A spin-7 Bose gas with collision energies 1, 7, 9, 0, 6, 2, 7, 7: bounds for all particle numbers

N bosons of spin f = 7 share one spatial mode, so each has 15 states. With n_F the number of pairs of total spin F = 0, 2, 4, 6, 8, 10, 12, 14,
H = n₀ + 7 n₂ + 9 n₄ + 6 n₈ + 2 n₁₀ + 7 n₁₂ + 7 n₁₄.
Bound the ground-state energy E_N for every N, and the energy per pair e = lim 2E_N/N².

Bounds are rounded outwards (lower ones down, upper ones up), and the certificate's constant and x_F terms down. Gaps and percentages come from the printed numbers, and pair fractions are rounded to sum to 1.

The energy per pair is linear in the fractions x_F of pairs with each F, and any condensate bounds it from above. In one Zeeman state the x_F are squared Clebsch–Gordan coefficients, and the energies are about 7 for |7⟩, 7 for |6⟩, 5.278 for |5⟩, 5.824 for |4⟩, 4.620 for |3⟩, 5.760 for |2⟩, 5.798 for |1⟩ and 5.426 for |0⟩. The lowest has x = (0, 0, 0, 70/323, 440/3059, 5346/37145, 14300/82593, 1001/3105). Among all superpositions of two Zeeman states, the following have the two lowest interior minima. The state √p |7⟩ + √(1 − p) |−3⟩ has at most 7 p² + 4.6196 (1 − p)² + 7.0990 p(1 − p), which is at most 4.367 at p = 0.237. The state √p |5⟩ + √(1 − p) |−3⟩ has at most (607/115) p² + 4.6196 (1 − p)² + 8.3388 p(1 − p), which is at most 4.490 at p = 0.289. Varying all 15 amplitudes gives e ≤ 4.359, with x ≈ (0.0005, 0.0147, 0.0087, 0.2326, 0.2247, 0.1605, 0.1306, 0.2277).

For k = 1, …, 14, the rank-k multipole's square, N + 2 Σ R_k(F) n_F with the 6j symbol R_k(F) = 15{7 7 F; 7 7 k}, isn't negative. So G_k = Σ R_k(F) x_F ≥ −1/(N − 1), which tends to 0. Minimizing over the x_F under such conditions bounds e from below. Start from e ≥ 0 at x₆ = 1, and each time impose the violated one that gains most. Only the closest runners-up are named, and bounds come from the unrounded minima.
1. G₇ = (−8398 x₀ + 1121 x₂ + 2297 x₄ − 3027 x₆ + 2193 x₈ − 1531 x₁₀ + 2977 x₁₂ + 169 x₁₄)/8398 is −0.360 there. Imposing G₇ ≥ 0 gives e ≥ 3.479, at x₆ ≈ 0.420 and x₈ ≈ 0.580. In its place, G₁ (which was −0.63) would give 2.100, G₁₁ (which was −0.043) would give 0.549 and G₄ (which was −0.43) would give 0.301.
2. G₂ = (12376 x₀ + 10423 x₂ + 6286 x₄ + 973 x₆ − 3932 x₈ − 6269 x₁₀ − 3302 x₁₂ + 8281 x₁₄)/12376 is −0.151 there. Imposing G₂ ≥ 0 gives e ≥ 3.735, at x₂ ≈ 0.095, x₆ ≈ 0.467 and x₁₂ ≈ 0.438. In its place, G₁ (which was −0.47) would give 3.610, G₄ (which was −0.18) would give 3.550 and G₅ (which was −0.13) would give 3.499.
3. G₁₀ ≈ x₀ − 0.5065 x₂ + 0.3929 x₄ − 0.3331 x₆ + 0.2083 x₈ + 0.2637 x₁₀ + 0.0296 x₁₂ + 0.0003 x₁₄ is −0.191 there. Imposing G₁₀ ≥ 0 gives e ≥ 3.979, at x₂ ≈ 0.015, x₄ ≈ 0.162, x₆ ≈ 0.420 and x₈ ≈ 0.403. In its place, G₁ (which was −0.21) would give 3.927.
4. G₁ = (−56 x₀ − 53 x₂ − 46 x₄ − 35 x₆ − 20 x₈ − x₁₀ + 22 x₁₂ + 49 x₁₄)/56 is −0.554 there. Imposing G₁ ≥ 0 gives e ≥ 4.299, at x₆ ≈ 0.264, x₈ ≈ 0.249, x₁₀ ≈ 0.121, x₁₂ ≈ 0.134 and x₁₄ ≈ 0.232. In its place, G₄ (which was −0.20) would give 4.101.
5. G₄ ≈ x₀ + 0.5079 x₂ − 0.1959 x₄ − 0.4307 x₆ + 0.0043 x₈ + 0.3929 x₁₀ − 0.1796 x₁₂ + 0.2583 x₁₄ is −0.029 there. Imposing G₄ ≥ 0 gives e ≥ 4.324, at x₂ ≈ 0.020, x₆ ≈ 0.241, x₈ ≈ 0.220, x₁₀ ≈ 0.154, x₁₂ ≈ 0.142 and x₁₄ ≈ 0.223.
All 14 now hold. As Σ x_F = 1,
x₀ + 7 x₂ + 9 x₄ + 6 x₈ + 2 x₁₀ + 7 x₁₂ + 7 x₁₄ ≥ 4.3246 + 9.258 G₇ + 2.657 G₂ + 1.42 G₁₀ + 0.5537 G₁ + 0.8763 G₄ + 1.5338 x₀ + 0.8622 x₄,
so for every N, 4.3246 N(N − 1) − 14.765 N ≤ 2E_N ≤ 4.359 N(N − 1). This certificate is rounded.

Unrounded, the best condensate has, for k ≤ 8, G₁ ≈ 0.00044, G₂ ≈ 0.00034, G₃ ≈ 0.21, G₄ ≈ 0.0054, G₅ ≈ 0.025, G₆ ≈ 0.092, G₇ ≈ 0.00030, G₈ ≈ 0.045. With its energy rounded up to 4.359, the excess of 0.0344 over 4.3246 comes from the certificate's terms (multiplier times value in the unrounded state), led by 1.42·0.0120 for G₁₀ (50%), 0.8622·0.00874 for x₄ (22%), 0.8763·0.00539 for G₄ (14%), 9.258·0.000300 for G₇ (8%) and 2.657·0.000336 for G₂ (3%).

Any q of the bosons have at least the q-particle ground energy, so that energy per pair also bounds e. It can be taken for the plain H, or after subtracting the best multiples of the G_k.
q | levels | e ≥, plain | e ≥, with G_k | gap | time
2 | 8 | 0.000 | 4.324 | 3.6% | 2 ms
3 | 32 | 1.638 | 4.324 | 3.6% | 0.2 s
4 | 126 | 2.658 | 4.324 | 3.6% | 0.5 s
Gaps are shares of 213/40 − 4.359, the gain over the mean pair energy. So 4.324 ≤ e ≤ 4.359. With the energy capped at that upper bound, the linear program proves that the optimal condensate has x₀ ≤ 0.023 and a spin per boson, √(56 G₁), of at most 1.87.

At finite N, the bounds on E_N are:
N | ≥ (same certificate) | ≥ (linear program at this N) | ≤ (diagonalization) | ≤ (condensate)
4 | −3.6 | 5.7 | 16.0 | 26.2
5 | 6.3 | 12.7 | 30.9 | 43.6
6 | 20.5 | 27.0 | 48.7 | 65.4
8 | 62.0 | 67.4 | 100.9 | 122.1